Raising a lower bound a few operators at a time: 6 electrons in 5 orbitals of pyrrolidine with its N–H12 bond stretched to 1.90 Å

Pyrrolidine (C₄H₉N, SMILES C1CCNC1, with its heavy atoms numbered from the left), with its N–H12 bond stretched from 1.02 to 1.90 Å. Bond lengths in Å: C2–C3 1.55. We keep 6 electrons in 5 atom-centred combinations of RHF/6-31G orbitals, and freeze the other 34. They are 1 = sp(C2→C3), 2 = sp(C3→C2), 3 = p(N→H12), 4 = s(H12), 5 = sp(N).

Let a_p and b_p remove an up and a down electron from orbital p, and E_pq = a_p†a_q + b_p†b_q. Then H = Σ h_pq E_pq + ½ Σ (pq|rs) (E_pq E_rs − δ_qr E_ps) is defined by these rounded integrals, with h_pq = h_qp and (pq|rs) = (qp|rs) = (rs|pq). Any others are set to zero. That can drop small repulsion integrals, apart from their mean field, which we add to h. With that and the rounding, this H is only a model of the active space. Energies are in millihartree.
h11 = −1746, h22 = −2001, h33 = −2462, h44 = −1648, h55 = −2602, h12 = −440, h13 = −1, h15 = −11, h23 = −17, h24 = 7, h25 = 78, h34 = −66, h35 = −90, h45 = −39
(11|11) = 780, (11|22) = 478, (11|33) = 232, (11|44) = 171, (11|55) = 207, (22|22) = 789, (22|33) = 309, (22|44) = 194, (22|55) = 281, (33|33) = 718, (33|44) = 309, (33|55) = 631, (44|44) = 627, (44|55) = 269, (55|55) = 786
(12|12) = 13, (23|23) = 2, (25|25) = 2, (34|34) = 8, (35|35) = 72, (45|45) = 2
(11|12) = 16, (11|13) = −2, (11|15) = −9, (11|23) = −4, (11|24) = −3, (11|25) = 3, (11|35) = −4, (22|12) = 18, (22|15) = −5, (22|23) = −8, (22|24) = −4, (22|25) = 7, (22|34) = −4, (22|35) = −9, (22|45) = 2, (33|13) = 4, (33|15) = −2, (33|23) = −2, (33|34) = −23, (33|35) = 29, (33|45) = 2, (44|13) = 2, (44|23) = −2, (44|34) = −8, (44|35) = 31, (44|45) = −5, (55|12) = −2, (55|23) = 3, (55|25) = 3, (55|34) = −24, (55|35) = 5, (55|45) = 3
(13|35) = 2, (23|35) = −3, (25|35) = 2, (34|35) = 4, (35|45) = −5

E₀ is the lowest energy of this finite-basis H for 6 electrons with total spin 0. ⟨H⟩ is linear in the moments γ_pq = ⟨E_pq⟩ and Γ(pq|rs) = ⟨E_pq E_rs⟩ − δ_qr γ_ps, the spin-free one- and two-electron reduced density matrices (RDMs). As H is real, we can take the state to be real, with γ_pq = γ_qp and Γ(pq|rs) = Γ(rs|pq) = Γ(qp|sr). Minimizing ⟨H⟩ over all values of the moments that meet a chosen set of necessary conditions is a semidefinite program, and gives a lower bound (the variational 2-RDM method, or bootstrap).

Our operators are the excitations E_pq, the triplet excitations M_pq = √6 b_p†a_q, the singlet pairs S_pq = b_q a_p + b_p a_q, the triplet pairs T_pq = √6 a_q a_p, the hole pairs S† and T†, and c_p = √2 a_p and c†. The square roots only clear fractions. Averaging a state over all directions of its spin leaves γ and Γ unchanged, so we always do so, for trial states too. Then γ and Γ determine the averages of our operators' products. Normal ordering gives
⟨E_pq†E_rs⟩ = δ_pr γ_qs + Γ(qp|rs)
⟨M_pq†M_rs⟩ = 3δ_pr γ_qs − Γ(qp|rs) − 2Γ(qs|rp)
⟨S_pq†S_rs⟩ = Γ(pr|qs) + Γ(ps|qr)

The N-representability conditions that we impose are:
- Sum rules, two for the number of electrons and one for the total spin: Σ γ_pp = 6, Σ_r Γ(pq|rr) = 5γ_pq and Σ_r Γ(pr|rq) = −γ_pq.
- Box bounds: 0 ≤ γ_pp ≤ 2, 0 ≤ Γ(pp|qq) ≤ 4, and any other γ is within ±1 and Γ within ±2.
- ⟨A†A⟩ ≥ 0 for each single operator A above.
- The square O†O has ⟨O†O⟩ ≥ 0 for every real combination O of the operators in a chosen basis, so that their moment matrix ⟨A†B⟩ is positive semidefinite. It has a block for each type of operator, and the constant 1 counts as type E. Complete blocks give the P (S, T), Q (S†, T†) and G (E, M) conditions.

This H is small enough to diagonalize, so we do that first. To make a trial state, we take the main kets of the exact lowest state, and optimize and round their amplitudes. This trial state, which we don't normalize, gives an upper bound. In its kets, pq creates the singlet pair a_p†b_q† + a_q†b_p†, and pp creates a_p†b_p†.
ψ = 200|12 34 55⟩ + 167|11 34 55⟩ + 167|22 34 55⟩ + 111|12 44 55⟩ + 97|22 44 55⟩ + 96|12 33 55⟩ + 88|11 44 55⟩ + 83|11 33 55⟩ + 78|22 33 55⟩ + 26|15 22 34⟩ − 24|11 25 34⟩ + 15|15 22 33⟩ − 14|11 25 33⟩ − 12|12 33 44⟩ + 12|15 22 44⟩ − 11|12 33 45⟩ − 11|22 33 44⟩ − 11|22 33 45⟩ − 10|11 25 44⟩ − 10|11 33 44⟩ − 9|14 22 55⟩ − 8|11 33 45⟩ + 7|11 24 55⟩ − 6|11 35 44⟩ − 6|12 35 44⟩ − 6|14 33 55⟩ + 5|11 23 55⟩ − 5|13 22 55⟩ − 5|24 33 55⟩ + 4|13 44 55⟩ − 4|22 35 44⟩ + 4|23 44 55⟩
Its energy is U ≈ −8729.386, and its correlation energy, counted from the determinant of its most occupied natural orbitals, is 73. The orbitals hold 1.01, 1.01, 0.98, 1.03 and 1.98 electrons, each rounded separately. By the gap we mean U minus the lower bound, and by a gain or loss a rise or fall of the lower bound. We also solve with complete blocks beforehand, and use that bound and E₀ to judge our progress and decide when to stop.

We start with these operators in the basis:
Complete blocks: S†, T†
The bound is then −9338.

At each step we look for single operators or small groups that would rule out the current minimizer, and shortlist them, mainly by cheap estimates that use ψ. We try each candidate by solving again, and keep the one that raises the bound most per operator. Those that we show or work through are picked afterwards: the winner, and a sample that favours large gains and violations. Choices are made before rounding, and ties or very near ties are broken arbitrarily. Gains, losses and computed bounds follow from the rounded gaps, so a very small gain or loss shows as zero. Moments, matrix entries, weights and other diagnostics are each rounded from unrounded values, so they can disagree in the last digits, or show as zero when small. Numbers are computed in floating point unless they are called proved. Proved bounds are rounded outwards, and the windows between them come from the printed numbers, as do percentages. By the minimizer we mean the optimal moments, taken near their analytic centre if they aren't unique.

The dual solution is a certificate: it writes ⟨H⟩ as the bound plus nonnegative terms, such as weighted squares. A term's slack is its value in ψ, so the slacks add up to the gap and show where the bound, or ψ, falls short. In a tight certificate, an operator's square can therefore have a large weight only if the operator nearly annihilates ψ. A certificate's split into squares isn't unique, so squares that we quote in different places can come from different splits. If a square averages to −v at the minimizer, forcing it up to zero should raise the bound by about kv²/2, where k is its stiffness. A new operator often gains more than that, since it allows other squares too. One extra solve gives the stiffness of every square: 1/k = gᵀ(∇²Φ)⁻¹g, where g is the gradient of that average with respect to the independent moments, and Φ = −μ Σ log det is the interior-point solver's barrier, summed over the blocks and scalar inequalities, at the central path's point with μ = gap/200.

Step 1. The gap is 609. We try 22 candidates, and show 12.
Terms with most slack, taking at most one from each block: the square of S34† − 0.57 S44† − 0.55 S33† + 0.11 S24† + … with weight 95 has 374.
(a) The minimizer has Γ(11|12) = 0.99 (0.49 in ψ; coefficient 32 in ⟨H⟩, counting every term with this moment), Γ(11|11) = 0.01 (0.42 in ψ), Γ(11|22) = 0.02 and Γ(12|21) = −0.01. For O = S11 − S12,
⟨O†O⟩ = 2Γ(11|11) + [Γ(11|22) + Γ(12|21)] − 4Γ(11|12) = 0.02 + 0.01 − 3.96 = −3.93, against 0.05 in ψ.
Adding S11 and S12 would give the enlarged matrix the lowest eigenvalue −2.0, whose eigenvector's square has stiffness 630, which suggests a gain of 1260, except that a gain can't exceed the gap. They gain 434.
(b) The minimizer has Γ(12|34) = 1.49 (0.81 in ψ; coefficient 0 in ⟨H⟩), Γ(22|33) = 1.49 (0.98 in ψ), Γ(11|44) = 1.49 (1.03 in ψ), γ11 = 1.01, γ22 = 1.00, Γ(14|32) = −0.01, Γ(14|41) = −0.01 and Γ(23|32) = 0.00. For O = M32 + M41,
⟨O†O⟩ = [3γ22 − 2Γ(22|33) − Γ(23|32)] + [3γ11 − 2Γ(11|44) − Γ(14|41)] − 2[2Γ(12|34) + Γ(14|32)] = 0.02 + 0.06 − 5.94 = −5.86, against 0.62 in ψ.
Adding M32 and M41 would give eigenvalue −2.9 and stiffness 200, so we expect 841, except that a gain can't exceed the gap. They gain 226.
(c) The minimizer has Γ(12|22) = 0.99 (0.49 in ψ; coefficient 36 in ⟨H⟩) and Γ(12|34) = 1.49 (0.81 in ψ; coefficient 0 in ⟨H⟩). For A = E21, B = E22 and C = E34,
⟨A†A⟩ = γ11 + Γ(12|21) = 1.00
⟨A†B⟩ = γ12 + Γ(12|22) = 1.99, ⟨B†B⟩ = γ22 + Γ(22|22) = 1.01
⟨A†C⟩ = Γ(12|34) = 1.49, ⟨B†C⟩ = Γ(22|34) = 0.50, ⟨C†C⟩ = γ44 + Γ(34|43) = 0.99
So O = A − 0.8B − 0.5C has ⟨O†O⟩ = −2.4, against 0.44 in ψ.
Adding E21, E22 and E34 would give eigenvalue −1.3 and stiffness 1000, so we expect 845, except that a gain can't exceed the gap. They gain 379.
Gains from other candidates: E11 and E12 → 380; E21 and E22 → 359; M13 and M14 → 223; M14 and M23 → 217; M14, M23 and M24 → 243; M31 and M32 → 339; M41 and M42 → 372; S11, S12 and S22 → 564; S12 and S22 → 412.
We keep S11 and S12. The operator S12 − S11 takes an electron from the antibonding combination of sp(C3→C2) and sp(C2→C3), φ2 − φ1 (where φ_p is orbital p), which holds only 0.03 electrons. So its square averages to only 0.049 in ψ, against 1.2 for S12 alone. The new certificate has S12 in the square of S12 − 0.86 S11, with weight 138.

Step 2. The gap is 175.0. We try 22 candidates, and show 9.
The off-diagonal moments that lower the minimizer's energy most, relative to ψ, are Γ(35|44) = −0.21 (0.02 in ψ; coefficient 62 in ⟨H⟩), γ25 = −0.22 (−0.13 in ψ; coefficient 156 in ⟨H⟩) and Γ(33|34) = 0.59 (0.38 in ψ; coefficient −46 in ⟨H⟩).
The minimizer has Γ(13|23) = 0.19 (0.00 in ψ; coefficient 0 in ⟨H⟩), Γ(13|13) = −0.19 (0.00 in ψ; coefficient 0 in ⟨H⟩), Γ(12|21) = 0.34 (0.56 in ψ; coefficient 13 in ⟨H⟩), Γ(11|11) = 0.56, Γ(11|12) = 0.48, Γ(11|22) = 0.50 and Γ(33|33) = 0.22. For O = S12 − 0.9 S11 − 0.9 S33,
⟨O†O⟩ = [Γ(11|22) + Γ(12|21)] + 1.62Γ(11|11) + 1.62Γ(33|33) − 3.6Γ(11|12) − 3.6Γ(13|23) + 3.24Γ(13|13) = 0.84 + 0.91 + 0.36 − 1.73 − 0.68 − 0.62 = −0.92, against 0.39 in ψ.
Adding S33 would give eigenvalue −0.37 and stiffness 15, so we expect 1.0. It gains 0.6.
Other candidates:
add | lowest eigenvector of the enlarged matrix | eigenvalue −v | eigenvector's square in ψ | k | kv²/2 | gain
E21, E22 | 0.8 E22 − 0.7 E21 | −0.47 | 0.038 | 2100 | 232 | 86.4
M14, M23, M24 | 0.7 M23 − 0.7 M24 + 0.3 M14 | −1.7 | 0.48 | 65 | 94 | 74.8
M23, M24 | 0.8 M24 − 0.6 M23 | −1.5 | 0.32 | 95 | 107 | 74.7
S15 | 0.7 S12 − 0.6 S11 + 0.2 S15 | −0.053 | 0.063 | 1000 | 1.4 | 4.8
S22 | 0.8 S22 − 0.6 S12 + 0.2 S11 | −1.2 | 0.03 | 390 | 281 | 129.6
S23 | 0.7 S12 − 0.6 S11 + 0.4 S23 | −0.20 | 0.13 | 66 | 1.3 | 2.8
S34 | 0.6 S12 − 0.6 S11 + 0.6 S34 | −0.88 | 0.51 | 3.0 | 1.2 | 0.6
S44 | 0.7 S44 − 0.5 S12 + 0.5 S11 | −0.44 | 0.27 | 17 | 1.6 | 0.5
We keep S22, which takes a singlet pair from sp(C3→C2). The operator S22 − S12 takes an electron from the antibonding combination of sp(C3→C2) and sp(C2→C3), φ2 − φ1, which holds only 0.03 electrons. So its square averages to only 0.053 in ψ, against 0.85 for S22 alone. The new certificate has S22 in the square of S12 − 0.66 S11 − 0.59 S22, with weight 117.

Step 3. The gap is 45.4. We try 22 candidates, and show 9.
(a) The minimizer has Γ(14|23) = −0.70 (0.00 in ψ; coefficient 0 in ⟨H⟩) and Γ(13|24) = −0.70 (0.00 in ψ; coefficient 0 in ⟨H⟩). For A = S12, B = S34, C = S44 and D = S33,
⟨A†A⟩ = Γ(11|22) + Γ(12|21) = 1.21
⟨A†B⟩ = Γ(13|24) + Γ(14|23) = −1.40, ⟨B†B⟩ = Γ(33|44) + Γ(34|43) = 1.71
⟨A†C⟩ = 2Γ(14|24) = 0.48, ⟨B†C⟩ = 2Γ(34|44) = 0.92, ⟨C†C⟩ = 2Γ(44|44) = 0.18
⟨A†D⟩ = 2Γ(13|23) = 0.56, ⟨B†D⟩ = 2Γ(33|34) = 0.82, ⟨C†D⟩ = 2Γ(34|34) = 0.23, ⟨D†D⟩ = 2Γ(33|33) = 0.38
So O = A + B − 0.9C − 0.8D has ⟨O†O⟩ = −3.9, against 1.2 in ψ.
Adding S33, S34 and S44 would give eigenvalue −2.3 and stiffness 1.0, so we expect 2.6. They gain 14.8, and separately they gain 1.1, 1.1 and 1.0.
(b) The minimizer has Γ(33|44) = 0.90 (0.80 in ψ), γ44 = 1.00 (1.03 in ψ), Γ(34|44) = 0.460 (0.432 in ψ; coefficient −16 in ⟨H⟩), Γ(34|43) = 0.82 and Γ(44|44) = 0.09. For O = M34 + 0.5 M44,
⟨O†O⟩ = [3γ44 − 2Γ(33|44) − Γ(34|43)] + 0.25[3γ44 − 3Γ(44|44)] − 3Γ(34|44) = 0.38 + 0.68 − 1.38 = −0.32, against 0.018 in ψ.
Adding M34 and M44 would give eigenvalue −0.26 and stiffness 200, so we expect 6.8. They gain 5.2.
(c) The minimizer has Γ(35|44) = −0.11 (0.02 in ψ; coefficient 62 in ⟨H⟩), Γ(34|45) = −0.22 (−0.07 in ψ; coefficient 0 in ⟨H⟩), Γ(44|55) = 1.96 and Γ(45|54) = −0.94. For O = M54 − 0.7 M34,
⟨O†O⟩ = [3γ44 − 2Γ(44|55) − Γ(45|54)] + 0.49[3γ44 − 2Γ(33|44) − Γ(34|43)] + 1.4[Γ(34|45) + 2Γ(35|44)] = 0.02 + 0.19 − 0.62 = −0.41, against 0.35 in ψ.
Adding M34 and M54 would give eigenvalue −0.28 and stiffness 120, so we expect 4.7. They gain 5.1.
Gains from other candidates: E24, E31 and E32 → 1.1; S14 → 0.9; S23 → 2.5; S24 → 2.4; S33 → 1.1; S34 → 1.1.
We keep S33, S34 and S44. To see why S44 and S34 go together, note that S44|12 44 55⟩ = S34|12 34 55⟩. These kets have amplitudes 111 and 200 in ψ, so they cancel in S44 − 0.56 S34. Its square averages to 0.015 in ψ, against 0.49 for S44 alone. The new certificate has S34 in the square of S44 − 0.94 S34 + 0.91 S33 + …, with weight 29.

Step 4. The gap is 30.6. We try 22 candidates, and show 8.
(a) The minimizer has Γ(44|45) = 0.19 (0.03 in ψ; coefficient −10 in ⟨H⟩), Γ(35|44) = −0.23 (0.02 in ψ; coefficient 62 in ⟨H⟩), Γ(33|44) = 0.96, Γ(34|43) = 0.71, Γ(34|44) = 0.429, Γ(34|45) = −0.18, Γ(44|44) = 0.26, Γ(44|55) = 1.98 and Γ(45|54) = −0.93. For O = S44 − 0.6 S34 − 0.5 S45,
⟨O†O⟩ = 2Γ(44|44) + 0.36[Γ(33|44) + Γ(34|43)] + 0.25[Γ(44|55) + Γ(45|54)] − 2.4Γ(34|44) − 2Γ(44|45) + 0.6[Γ(34|45) + Γ(35|44)] = 0.52 + 0.60 + 0.26 − 1.03 − 0.38 − 0.25 = −0.28, against 0.19 in ψ.
Adding S45 would give eigenvalue −0.25 and stiffness 360, so we expect 11. It gains 9.8.
(b) The minimizer has Γ(11|44) = 0.84 (1.03 in ψ) and Γ(24|44) = 0.08 (0.00 in ψ; coefficient 0 in ⟨H⟩). For A = S14, B = S24, C = S44 and D = S45,
⟨A†A⟩ = Γ(11|44) + Γ(14|41) = 0.42
⟨A†B⟩ = Γ(12|44) + Γ(14|42) = 0.55, ⟨B†B⟩ = Γ(22|44) + Γ(24|42) = 0.57
⟨A†C⟩ = 2Γ(14|44) = −0.17, ⟨B†C⟩ = 2Γ(24|44) = 0.17, ⟨C†C⟩ = 2Γ(44|44) = 0.51
⟨A†D⟩ = Γ(14|45) + Γ(15|44) = 0.04, ⟨B†D⟩ = Γ(24|45) + Γ(25|44) = −0.01, ⟨C†D⟩ = 2Γ(44|45) = 0.38, ⟨D†D⟩ = Γ(44|55) + Γ(45|54) = 1.06
So O = A − 0.9B + 0.6C − 0.2D has ⟨O†O⟩ = −0.38, against 0.15 in ψ.
Adding S14, S24 and S45 would give eigenvalue −0.72 and stiffness 6.6, so we expect 1.7. They gain 13.3, and separately they gain 0.7, 1.2 and 9.8.
Gains from other candidates: E22, E44 and E53 → 4.8; M31, M32 and M52 → 6.4; S13 and S23 → 1.6; S14 and S24 → 5.0; S23 and S24 → 1.3; S24 → 1.2.
We keep S45, which takes a singlet pair from s(H12) and sp(N). The new certificate has S45 in the square of S34 − 0.96 S44 − 0.95 S33 + 0.26 S45 + …, with weight 34, and its cross terms with S45 supply 18 of the coefficient 62 of Γ(35|44) in ⟨H⟩.

Step 5. The gap is 20.81. We try 22 candidates, and show 7.
Terms with most slack: the square of T45† − 0.93 T14† − 0.48 T24† − 0.47 T23† + … with weight 30 has 5; the square of S14† + 0.74 S35† + 0.46 S11† + 0.42 S24† + … with weight 31 has 4.4.
(a) The minimizer has Γ(23|33) = 0.17 (0.01 in ψ; coefficient −4 in ⟨H⟩) and Γ(13|33) = −0.14 (0.01 in ψ; coefficient 8 in ⟨H⟩). For A = S33, B = S23, C = S13 and D = S34,
⟨A†A⟩ = 2Γ(33|33) = 0.43
⟨A†B⟩ = 2Γ(23|33) = 0.35, ⟨B†B⟩ = Γ(22|33) + Γ(23|32) = 0.42
⟨A†C⟩ = 2Γ(13|33) = −0.28, ⟨B†C⟩ = Γ(12|33) + Γ(13|32) = 0.48, ⟨C†C⟩ = Γ(11|33) + Γ(13|31) = 0.55
⟨A†D⟩ = 2Γ(33|34) = 0.80, ⟨B†D⟩ = Γ(23|34) + Γ(24|33) = −0.32, ⟨C†D⟩ = Γ(13|34) + Γ(14|33) = 0.39, ⟨D†D⟩ = Γ(33|44) + Γ(34|43) = 1.64
So O = A − 0.9B + 0.8C − 0.6D has ⟨O†O⟩ = −1.7, against 0.10 in ψ.
Adding S13 and S23 would give eigenvalue −0.87 and stiffness 4.3, so we expect 1.6. They gain 2.27, and separately they gain 1.05 and 0.93.
(b) The minimizer has Γ(23|33) = 0.173 (0.01 in ψ; coefficient −4 in ⟨H⟩), Γ(22|33) = 0.81 (0.98 in ψ), Γ(22|34) = 0.83, Γ(22|44) = 1.25, Γ(23|32) = −0.39, Γ(23|42) = −0.43, Γ(23|43) = −0.036, Γ(24|42) = −0.67 and Γ(33|33) = 0.22. For O = S23 − 0.7 S24 − 0.7 S33,
⟨O†O⟩ = [Γ(22|33) + Γ(23|32)] + 0.49[Γ(22|44) + Γ(24|42)] + 0.98Γ(33|33) − 1.4[Γ(22|34) + Γ(23|42)] − 2.8Γ(23|33) + 1.96Γ(23|43) = 0.420 + 0.284 + 0.216 − 0.560 − 0.484 − 0.071 = −0.195, against 0.35 in ψ.
Adding S23 and S24 would give eigenvalue −0.64 and stiffness 4.3, so we expect 0.88. They gain 1.16, and separately they gain 0.93 and 0.76.
Gains from other candidates: E31, E32 and E33 → 1.54; M33 and M43 → 1.18; M51 and M52 → 1.10; S13 → 1.05; S23 → 0.93.
We keep S13 and S23. The operator S13 − S23 takes an electron from the antibonding combination of sp(C2→C3) and sp(C3→C2), φ1 − φ2, which holds only 0.03 electrons. So its square averages to only 0.035 in ψ, against 0.49 for S13 alone. The new certificate has S13 in the square of S23 − 0.86 S13 + 0.27 S11 − 0.21 S22 + …, with weight 17.

Step 6. The gap is 18.54. We try 22 candidates, and show 9.
Slack in each block or other part of the certificate, leaving out any that rounds to zero: S 2.3, S† 7.5, T† 8.7.
(a) The minimizer has Γ(44|45) = 0.08 (0.03 in ψ; coefficient −10 in ⟨H⟩) and Γ(35|44) = −0.12 (0.02 in ψ; coefficient 62 in ⟨H⟩). For A = S44, B = S45, C = S34 and D = S35,
⟨A†A⟩ = 2Γ(44|44) = 0.56
⟨A†B⟩ = 2Γ(44|45) = 0.168, ⟨B†B⟩ = Γ(44|55) + Γ(45|54) = 1.01
⟨A†C⟩ = 2Γ(34|44) = 0.883, ⟨B†C⟩ = Γ(34|45) + Γ(35|44) = −0.09, ⟨C†C⟩ = Γ(33|44) + Γ(34|43) = 1.63
⟨A†D⟩ = 2Γ(34|54) = 0.001, ⟨B†D⟩ = Γ(34|55) + Γ(35|54) = 0.82, ⟨C†D⟩ = Γ(33|45) + Γ(34|53) = 0.08, ⟨D†D⟩ = Γ(33|55) + Γ(35|53) = 0.92
So O = A − 0.7B − 0.6C + 0.6D has ⟨O†O⟩ = −0.14, against 0.13 in ψ.
Adding S35 would give eigenvalue −0.13 and stiffness 140, so we expect 1.2. It gains 2.01.
(b) The minimizer has Γ(12|55) = 1.861 (1.93 in ψ; coefficient −4 in ⟨H⟩), γ11 = 1.011, γ12 = 0.959, γ22 = 1.017, Γ(11|55) = 1.973, Γ(15|51) = −0.93, Γ(15|52) = −0.971, Γ(22|55) = 1.964 and Γ(25|52) = −0.95. For O = M51 − 0.8 M52,
⟨O†O⟩ = [3γ11 − 2Γ(11|55) − Γ(15|51)] + 0.64[3γ22 − 2Γ(22|55) − Γ(25|52)] − 1.6[3γ12 − 2Γ(12|55) − Γ(15|52)] = 0.017 + 0.047 − 0.202 = −0.138, against 0.001 in ψ.
Adding M51 and M52 would give eigenvalue −0.083 and stiffness 270, so we expect 0.93. They gain 0.98.
Gains from other candidates: E11, E12 and E33 → 2.08; M33 and M34 → 0.43; M33, M44 and M53 → 1.30; M33, M44 and M54 → 2.53; M42, M51 and M52 → 1.40; M43 and M44 → 0.94; M43, M44 and M53 → 2.42.
We keep S35, which takes a singlet pair from p(N→H12) and sp(N).

Step 7. The gap is 16.53. We try 23 candidates, and show 7.
(a) The minimizer has Γ(11|44) = 0.83 (1.03 in ψ) and Γ(22|44) = 1.24 (1.05 in ψ). For A = E12, B = E44, C = E11 and D = E22,
⟨A†A⟩ = γ22 + Γ(12|21) = 1.61
⟨A†B⟩ = Γ(12|44) = 1.01, ⟨B†B⟩ = γ44 + Γ(44|44) = 1.30
⟨A†C⟩ = γ12 + Γ(11|12) = 1.44, ⟨B†C⟩ = Γ(11|44) = 0.83, ⟨C†C⟩ = γ11 + Γ(11|11) = 1.39
⟨A†D⟩ = Γ(12|22) = 0.49, ⟨B†D⟩ = Γ(22|44) = 1.24, ⟨C†D⟩ = Γ(11|22) = 0.67, ⟨D†D⟩ = γ22 + Γ(22|22) = 1.41
So O = A − B − 0.8C + 0.8D has ⟨O†O⟩ = −0.35, against 0.29 in ψ.
Adding E11, E12, E22 and E44 would give eigenvalue −0.11 and stiffness 580, so we expect 3.5. They gain 3.91.
(b) The minimizer has Γ(11|33) = 1.19 (0.99 in ψ). For A = E11, B = E12 and C = E33,
⟨A†A⟩ = γ11 + Γ(11|11) = 1.39
⟨A†B⟩ = γ12 + Γ(11|12) = 1.44, ⟨B†B⟩ = γ22 + Γ(12|21) = 1.61
⟨A†C⟩ = Γ(11|33) = 1.19, ⟨B†C⟩ = Γ(12|33) = 0.93, ⟨C†C⟩ = γ33 + Γ(33|33) = 1.18
So O = A − 0.6B − 0.5C has ⟨O†O⟩ = −0.10, against 0.11 in ψ.
Adding E11, E12 and E33 would give eigenvalue −0.061 and stiffness 960, so we expect 1.8. They gain 2.45.
Gains from other candidates: M33, M44 and M54 → 1.08; M43 and M44 → 0.15; S15 and S25 → 0.54; S24 → 0.08; S55 → 0.55.
We keep E11, E12, E22 and E44. The operator E12 − E11 takes an electron from the antibonding combination of sp(C3→C2) and sp(C2→C3), φ2 − φ1, which holds only 0.03 electrons. So its square averages to only 0.066 in ψ, against 1.6 for E12 alone. The new certificate has E12 in the square of E12 − 0.92 E11 − 0.49 E44 + 0.46 E22, with weight 35, and its cross terms with E12 supply 32 of the coefficient 36 of Γ(12|22) in ⟨H⟩.

Step 8. The gap is 12.62. We try 33 candidates, and show 9.
Off the diagonal, the energy is lowered most by γ25 = −0.152 (−0.132 in ψ; coefficient 156 in ⟨H⟩), Γ(22|35) = 0.15 (0.04 in ψ; coefficient −18 in ⟨H⟩) and γ35 = 0.043 (0.035 in ψ; coefficient −180 in ⟨H⟩).
add | eigenvector | −v | in ψ | k | kv²/2 | gain
E15 | 0.7 E12 − 0.6 E11 − 0.3 E44 + 0.05 E15 + … | −0.0020 | 0.035 | 38000 | 0.08 | 0.14
E21 | 0.6 E22 + 0.5 E12 − 0.5 E11 − 0.4 E21 + … | −0.029 | 0.014 | 12000 | 5.0 | 4.85
E21, E35 | 0.6 E22 − 0.5 E11 + 0.5 E12 − 0.4 E21 + … | −0.064 | 0.040 | 920 | 1.9 | 6.59
E33, E34, E43 | 0.5 E44 − 0.5 E33 + 0.4 E11 − 0.4 E12 + … | −0.070 | 0.019 | 1500 | 3.7 | 3.60
E34 | 0.6 E12 − 0.5 E44 + 0.4 E22 − 0.2 E34 + … | −0.021 | 0.033 | 4000 | 0.88 | 1.09
E45 | 0.6 E12 − 0.6 E11 − 0.3 E44 + 0.1 E45 + … | −0.019 | 0.057 | 2100 | 0.38 | 0.69
E52 | 0.6 E12 + 0.5 E52 − 0.4 E11 − 0.3 E44 + … | −0.010 | 0.037 | 4600 | 0.23 | 0.42
M33, M43, M53 | 0.8 M43 + 0.4 M33 + 0.4 M53 | −0.084 | 0.0048 | 370 | 1.3 | 0.96
S55 | 0.6 S33 − 0.6 S34 + 0.5 S44 + 0.05 S55 + … | −0.0089 | 0.0082 | 12000 | 0.48 | 0.63
We keep E21, which moves an electron from sp(C2→C3) to sp(C3→C2). The operator E21 − E22 takes an electron from the antibonding combination of sp(C2→C3) and sp(C3→C2), φ1 − φ2, which holds only 0.03 electrons. So its square averages to only 0.068 in ψ, against 1.6 for E21 alone. The new certificate has E21 in the square of E22 − 0.98 E11 + 0.86 E12 − 0.76 E21 + …, with weight 105, and its cross terms with E21 supply −159 of the coefficient −880 of γ12 in ⟨H⟩.

Step 9. The gap is 7.77. We try 29 candidates, and show 7.
Slack by part: E 0.3, S 1.7, S† 2.4, T† 3.4.
Terms with most slack: the square of T45† + 0.45 T35† + 0.27 T25† + 0.23 T15† + … with weight 76 has 1.7; the square of S33 − 0.97 S34 + 0.88 S44 − 0.29 S45 + … with weight 34 has 1.2.
Off the diagonal, the energy is lowered most by γ25 = −0.154 (−0.132 in ψ; coefficient 156 in ⟨H⟩), Γ(22|35) = 0.18 (0.04 in ψ; coefficient −18 in ⟨H⟩), γ35 = 0.046 (0.035 in ψ; coefficient −180 in ⟨H⟩) and γ45 = 0.027 (0.008 in ψ; coefficient −78 in ⟨H⟩).
add | eigenvector | −v | in ψ | k | kv²/2 | gain
E35 | 0.6 E22 − 0.5 E11 + 0.5 E12 − 0.2 E35 + … | −0.062 | 0.052 | 550 | 1.1 | 1.74
E35, E53, E54 | 0.5 E22 + 0.5 E54 − 0.4 E11 − 0.4 E53 + … | −0.10 | 0.053 | 280 | 1.4 | 1.92
E45 | 0.6 E22 − 0.5 E11 + 0.4 E12 + 0.2 E45 + … | −0.051 | 0.045 | 600 | 0.78 | 1.33
M33, M43 | 0.9 M43 + 0.4 M33 | −0.056 | 0.011 | 310 | 0.49 | 0.62
S15 | 0.5 S22 − 0.5 S23 + 0.4 S13 + 0.2 S15 + … | −0.029 | 0.013 | 540 | 0.23 | 0.25
S25 | 0.5 S22 − 0.5 S23 − 0.4 S11 + 0.2 S25 + … | −0.038 | 0.019 | 270 | 0.19 | 0.26
S55 | 0.6 S33 − 0.6 S34 + 0.5 S44 + 0.05 S55 + … | −0.0077 | 0.0076 | 15000 | 0.44 | 0.55
We keep E35, which moves an electron from sp(N) to p(N→H12). The new certificate has E35 in the square of E22 − E11 + 0.88 E12 − 0.023 E35 + …, with weight 116, and its cross terms with E35 supply −5.4 of the coefficient −18 of Γ(22|35) in ⟨H⟩.

Step 10. The gap is 6.03. We try 30 candidates, and show 8.
add | eigenvector | −v | in ψ | k | kv²/2 | gain
E33, E34, E43, E52 | 0.6 E33 − 0.4 E44 + 0.4 E52 − 0.3 E11 + … | −0.060 | 0.0087 | 390 | 0.70 | 3.41
M33, M43 | 0.9 M43 + 0.4 M33 | −0.054 | 0.011 | 280 | 0.41 | 0.41
M33, M44, M54 | 0.6 M44 + 0.6 M33 + 0.5 M54 | −0.056 | 0.0042 | 740 | 1.2 | 0.97
S14, S24 | 0.6 S14 − 0.6 S24 − 0.3 S23 + 0.3 S13 + … | −0.050 | 0.014 | 290 | 0.36 | 0.65
S15 | 0.6 S22 − 0.4 S12 − 0.3 S34 + 0.2 S15 + … | −0.018 | 0.012 | 270 | 0.04 | 0.08
S24 | 0.5 S33 − 0.4 S23 − 0.4 S34 + 0.2 S24 + … | −0.0061 | 0.014 | 620 | 0.01 | 0.12
S25 | 0.5 S22 − 0.4 S33 + 0.4 S34 + 0.2 S25 + … | −0.017 | 0.011 | 170 | 0.02 | 0.04
S55 | 0.6 S33 − 0.6 S34 + 0.5 S44 + 0.04 S55 + … | −0.0074 | 0.0074 | 15000 | 0.41 | 0.53
We keep E33, E34, E43 and E52. Note that E33|12 33 55⟩ = E34|12 34 55⟩. These kets have amplitudes 96 and 200 in ψ, so they cancel in E33 − 0.48 E34. Its square averages to 0.44 in ψ, against 1.2 for E33 alone. The new certificate has E34 in the square of E33 − 0.55 E44 + 0.41 E43 − 0.37 E34 + …, with weight 75, and its cross terms with E34 supply −55 of the coefficient −132 of γ34 in ⟨H⟩.

Step 11. The gap is 2.615. We try 28 candidates, and show 6.
Terms with most slack: the square of S44 − 0.86 S34 + 0.63 S33 − 0.3 S45 + … with weight 33 has 0.9; the square of S55† + 0.59 S35† + 0.2 S33† + 0.19 S15† + … with weight 100 has 0.32.
Off the diagonal, the energy is lowered most by γ25 = −0.140 (−0.132 in ψ; coefficient 156 in ⟨H⟩), Γ(35|35) = −0.039 (−0.026 in ψ; coefficient 72 in ⟨H⟩) and γ45 = 0.019 (0.008 in ψ; coefficient −78 in ⟨H⟩).
add | eigenvector | −v | in ψ | k | kv²/2 | gain
E25 | 0.5 E52 − 0.5 E44 + 0.5 E11 + 0.1 E25 + … | −0.010 | 0.0060 | 1200 | 0.060 | 0.045
E53 | 0.6 E53 − 0.6 E22 + 0.3 E33 − 0.3 E52 + … | −0.012 | 0.010 | 2300 | 0.17 | 0.322
E53, E54 | 0.5 E54 + 0.5 E22 − 0.4 E53 − 0.4 E33 + … | −0.027 | 0.0093 | 1300 | 0.47 | 0.660
E54 | 0.6 E54 − 0.6 E33 + 0.4 E22 + 0.3 E11 + … | −0.018 | 0.011 | 1500 | 0.24 | 0.289
S14, S24 | 0.6 S33 + 0.5 S24 − 0.5 S14 − 0.3 S34 + … | −0.043 | 0.014 | 160 | 0.15 | 0.160
S55 | 0.6 S44 − 0.6 S34 + 0.5 S33 + 0.04 S55 + … | −0.0066 | 0.0089 | 17000 | 0.37 | 0.377
We keep S55, which takes a singlet pair from sp(N).

Step 12. The gap is 2.238. We try 27 candidates, and show 8.
Slack by part: E 0.29, S 0.86, S† 0.72, T† 0.37.
add | eigenvector | −v | in ψ | k | kv²/2 | gain
E15, E53, E54 | 0.5 E22 + 0.5 E54 − 0.4 E53 − 0.4 E33 + … | −0.030 | 0.0066 | 1100 | 0.50 | 0.871
E25 | 0.5 E52 − 0.5 E44 + 0.5 E22 + 0.1 E25 + … | −0.0081 | 0.0057 | 1000 | 0.033 | 0.041
E53 | 0.6 E22 − 0.6 E53 − 0.4 E33 − 0.2 E21 + … | −0.010 | 0.0091 | 2500 | 0.13 | 0.336
E54 | 0.6 E54 − 0.6 E33 + 0.4 E22 + 0.3 E11 + … | −0.018 | 0.011 | 1500 | 0.24 | 0.355
E55 | 0.6 E44 − 0.5 E52 − 0.3 E33 − 0.3 E55 + … | −0.0048 | 0.0050 | 3900 | 0.045 | 0.209
S15 | 0.7 S11 − 0.4 S22 + 0.3 S23 − 0.1 S15 + … | −0.011 | 0.0034 | 1500 | 0.091 | 0.108
S15, S25 | 0.5 S25 − 0.5 S15 − 0.4 S12 + 0.4 S22 + … | −0.039 | 0.0074 | 100 | 0.076 | 0.267
S25 | 0.7 S22 − 0.5 S11 − 0.4 S23 + 0.2 S25 + … | −0.017 | 0.0034 | 1300 | 0.19 | 0.122
We keep E54, which moves an electron from s(H12) to sp(N). Since E54 puts an electron into the nearly full sp(N), it nearly annihilates ψ, and its square averages to only 0.017 there. The new certificate has E54 in the square of E33 − 0.47 E44 + 0.41 E52 − 0.19 E54 + …, with weight 71.

Step 13. The gap is 1.883. We try 24 candidates, and show 10.
Off the diagonal, the energy is lowered most by γ25 = −0.141 (−0.132 in ψ; coefficient 156 in ⟨H⟩), γ35 = 0.038 (0.035 in ψ; coefficient −180 in ⟨H⟩) and Γ(35|44) = 0.014 (0.023 in ψ; coefficient 62 in ⟨H⟩).
add | eigenvector | −v | in ψ | k | kv²/2 | gain
E14 | 0.7 E54 + 0.5 E22 − 0.4 E33 + 0.2 E14 + … | −0.010 | 0.0057 | 2300 | 0.12 | 0.162
E15 | 0.6 E44 − 0.5 E11 − 0.4 E52 + 0.1 E15 + … | −0.0063 | 0.0072 | 1500 | 0.030 | 0.034
E25 | 0.6 E44 − 0.4 E11 − 0.4 E22 − 0.1 E25 + … | −0.0064 | 0.0072 | 1500 | 0.031 | 0.036
E31 | 0.7 E52 − 0.5 E44 + 0.4 E22 + 0.09 E31 + … | −0.0020 | 0.0076 | 1800 | 0.004 | 0.035
E45 | 0.6 E22 − 0.5 E11 + 0.5 E12 + 0.08 E45 + … | −0.0021 | 0.0022 | 4200 | 0.009 | 0.025
E53 | 0.6 E53 − 0.5 E22 − 0.4 E54 + 0.3 E44 + … | −0.017 | 0.0087 | 1400 | 0.20 | 0.338
S14 | 0.7 S12 − 0.6 S11 − 0.3 S23 + 0.2 S14 + … | −0.0039 | 0.0089 | 280 | 0.002 | 0.007
S15, S25 | 0.5 S25 − 0.5 S15 − 0.4 S23 + 0.4 S22 + … | −0.030 | 0.010 | 230 | 0.10 | 0.215
S24 | 0.6 S11 + 0.5 S23 − 0.5 S12 − 0.2 S24 + … | −0.0073 | 0.017 | 320 | 0.009 | 0.015
S25 | 0.6 S11 − 0.6 S22 + 0.4 S23 − 0.1 S25 + … | −0.013 | 0.0039 | 1000 | 0.085 | 0.090
We keep E53, which moves an electron from p(N→H12) to sp(N). Since E53 puts an electron into the nearly full sp(N), it nearly annihilates ψ, and its square averages to only 0.016 there. The new certificate has E53 in the square of E33 + 0.69 E53 − 0.67 E22 − 0.44 E54 + …, with weight 29, and its cross terms with E53 supply 40 of the coefficient 58 of Γ(33|35) in ⟨H⟩.

In tables, O combines the new operators, and perhaps some already in the basis, so that its square has a negative average at the minimizer.

Steps 14 to 20, showing only what we keep:
step | gap | add | O | ⟨O†O⟩ | in ψ | gain
14 | 1.545 | E25 | (no short one found with round coefficients and a sizeable violation) | – | – | 0.187
15 | 1.358 | 1 | E11 − 0.44 E12 + 0.4 E21 − 0.2 E53 + 0.07 E25 − 0.95 | −0.0012 | 0.00075 | 0.224
16 | 1.134 | E15 | (no short one found with round coefficients and a sizeable violation) | – | – | 0.112
17 | 1.022 | E45 | (no short one found with round coefficients and a sizeable violation) | – | – | 0.077
18 | 0.945 | S24, S25 | S11 − S22 + 0.8 S23 − 0.5 S13 − 0.26 S24 − 0.2 S25 | −0.021 | 0.035 | 0.085
19 | 0.860 | E32 | (no short one found with round coefficients and a sizeable violation) | – | – | 0.030
20 | 0.830 | E41, E51 | E51 + 0.2 E52 − 0.15 E21 + 0.07 E41 + 0.06 E32 + 0.04 E44 | −0.00026 | 0.0031 | 0.036

With 32 operators added, the bound is −8730.180 and the gap is 0.794. We stop here to keep the program small.

To judge what completing one block would gain, we can add up kv²/2 over the negative eigenvectors that it would have at the last minimizer:
block | lowest eigenvalue | Σ kv²/2 | gain
E | −0.0079 | 0.023 | 0.075
M | −0.068 | 0.061 | 0.312
S | −0.0033 | 0.002 | 0.035
T | 0.0005 | 0 | 0.000
Completing every block, which gives all of P, Q and G, would leave a gap of 0.432. Adding the T1 and T2 conditions as well, ⟨O†O + OO†⟩ ≥ 0 for every cubic O, would leave 0.191.

The sum-of-squares certificate for the conditions that we chose, rounded to rational numbers and verified in exact arithmetic, proves E₀ ≥ −8730.180. These are some of its main squares:
weight | operator | slack
249 | E11 − 0.55 E12 + 0.53 E21 − 0.58 + … | 0.05
127 | E22 − 0.43 E21 + 0.4 E12 − 0.58 + … | 0.04
98 | E44 − 0.82 E33 − 0.5 E43 + 0.44 E34 + … | 0.08
94 | S12† + 0.6 S22† + 0.55 S11† − 0.23 S15† + … | 0.02
73 | S12 − 0.64 S22 − 0.56 S11 − 0.03 S25 + … | 0.05
16 | S33 − 0.93 S34 + 0.8 S44 − 0.12 S35 + … | 0.06

With the trial state, we have proved −8730.180 ≤ E₀ ≤ −8729.385, a window of 0.795, or 1.1% of ψ's correlation energy. Our earlier diagonalization gave E₀ ≈ −8729.576, so the lower bound is off by 0.604 and the upper by 0.191.